How low can the lattice energy of rigid-ion Na₃OCl be, over all crystal structures?

Ions are modelled as classical hard spheres with central point charges: Na⁺ of radius 1 Å, O²⁻ of radius 1.4 Å and Cl⁻ of radius 1.8 Å. Two ions that don't overlap have the energy Z_i Z_j/r, with r in Å, so the unit is e²/(4πε₀ Å), about 14.4 eV. The radii only define a model, which needn't reproduce a real compound. Bound E₀, the infimum of the Ewald energy per formula unit over all periodic arrangements with the composition Na₃OCl, at any density and with any cell.

Bounds are rounded outwards (lower ones down, upper ones up), and the separate crystals' energies up. Gaps come from the printed bounds, as does the final percentage saved, which is rounded up.

Onsager spreads each charge over its ion's surface. By Newton's theorem no pair energy changes, and the total with the self-energies Z²/(2R) is a nonnegative field energy. So E₀ ≥ −(3/1 + 4/1.4 + 1/1.8)/2 ≈ −(3 + 2.8571 + 0.5556)/2 ≥ −3.207. Shells of like sign may overlap, since that only lowers their repulsion. So the cations' shells can grow by δ if the anions' shrink by δ. The best δ solves 3/(1 + δ)² = 4/(1.4 − δ)² + 1/(1.8 − δ)², and δ = 0.07 gives E₀ ≥ −(3/1.07 + 4/1.33 + 1/1.73)/2 ≈ −(2.8037 + 3.0075 + 0.578)/2 ≥ −3.195.

The contact distances are Na–Na 2, Na–O 2.4, Na–Cl 2.8, O–O 2.8, O–Cl 3.2, Cl–Cl 3.6, and the radius ratios are 0.71 and 0.56. Each structure type (or its antitype) below has its free parameters tuned within a range and is shrunk until ions touch. Only the nearest shells are listed.
type | O around Na | Cl around Na | touching, to 0.5% | volume (Å³) | E, at most
ilmenite (c/a = 2.67) | 2 at 2.40, 1 at 4.50 | 2 at 2.80–2.81, 1 at 4.22 | Na–O, Na–Cl | 107 | −2.622
tilted perovskite (c/a = 2.35) | 2 at 2.40, 2 at 4.83 | 1 at 2.80, 2 at 3.30 | Na–O, Na–Cl | 102 | −2.615
cubic perovskite | 2 at 2.40, 8 at 5.37 | 4 at 3.39, 8 at 5.88 | Na–O | 111 | −2.578
BaNiO₃ (c/a = 1) | 2 at 2.40, 2 at 5.36 | 2 at 3.40, 2 at 4.04 | Na–O | 135 | −2.481
The first is R-3 (hexagonal axes) with a = 6.532 and c/a = 2.67, Cl at (0, 0, 0.357), O at (0, 0, 0.152), Na at (0.304, 0.036, 0.238). Separate crystals, Na₂O (fluorite type, −2.099) + NaCl (rock salt type, −0.624), give −2.723, which is lower.
The ilmenite type lies 0.573 above the better smearing bound. No shells overlap in it, so all of that is field energy.

More generally, replace each pair energy by a smooth h_ij(r) that is no larger beyond contact. If the matrix of Fourier transforms ĥ_ij(k) is positive semidefinite, the sum of h over all pairs and self-pairs is a sum of squares over k, so E₀ ≥ −[3h_NaNa(0) + h_OO(0) + h_ClCl(0)]/2. A semidefinite program takes h_ij as a Gaussian-smoothed pair energy plus a polynomial in r² times a Gaussian, and interval arithmetic verifies it. Its dual is the relaxed optimum, a set of neighbour shells (uncertified, and counted only above 0.02 neighbours) that no crystal need have. Gaps are relative to the best lattice energy found.
method | O touching Na | Cl touching Na | h_NaNa(0), h_OO(0), h_ClCl(0) | lower bound | gap | seconds (per Gaussian width)
ionic radii | – | – | 1.000, 2.857, 0.556 | −3.207 | 18% | –
shifted radii | – | – | 0.9346, 3.0075, 0.5780 | −3.195 | 17% | –
degree 3 | 4.71 | 1.71 | 0.832, 2.853, 0.551 | −2.950 | 8.3% | 0.4
degree 7 | 4.04 | 1.7 | 0.8186, 2.7355, 0.5305 | −2.861 | 5.1% | 0.6
degree 15 | 3.99 | 1.65 | 0.820, 2.725, 0.527 | −2.856 | 4.9% | 1.2
degree 23 | 3.99 | 1.65 | 0.820, 2.725, 0.527 | −2.856 | 4.9% | 2.7
So −2.856 ≤ E₀ ≤ −2.723.

nearest shells | relaxed optimum | ilmenite type
Na around Na | 9.35 at 2.83, 17.4 at 4.35 | 1 at 2.93, 2 at 3.26
O around Na | 3.99 at 2.40, 11.1 at 4.59 | 2 at 2.40, 1 at 4.50
Cl around Na | 1.65 at 2.80, 4.32 at 5.06 | 2 at 2.80–2.81, 1 at 4.22
O around O | 9.74 at 3.40, 7.43 at 4.81 | 3 at 3.81, 1 at 5.30
Cl around O | 4.54 at 3.86, 2.87 at 5.30 | 1 at 3.58, 3 at 4.39
Cl around Cl | 6.45 at 7.03, 42.9 at 9.70 | 3 at 3.86, 1 at 4.99
Without the hard cores between like charges, the gap grows by less than a hundredth of itself.

So forming Na₃OCl from the separate crystals above can save at most 4.9% of their lattice energy.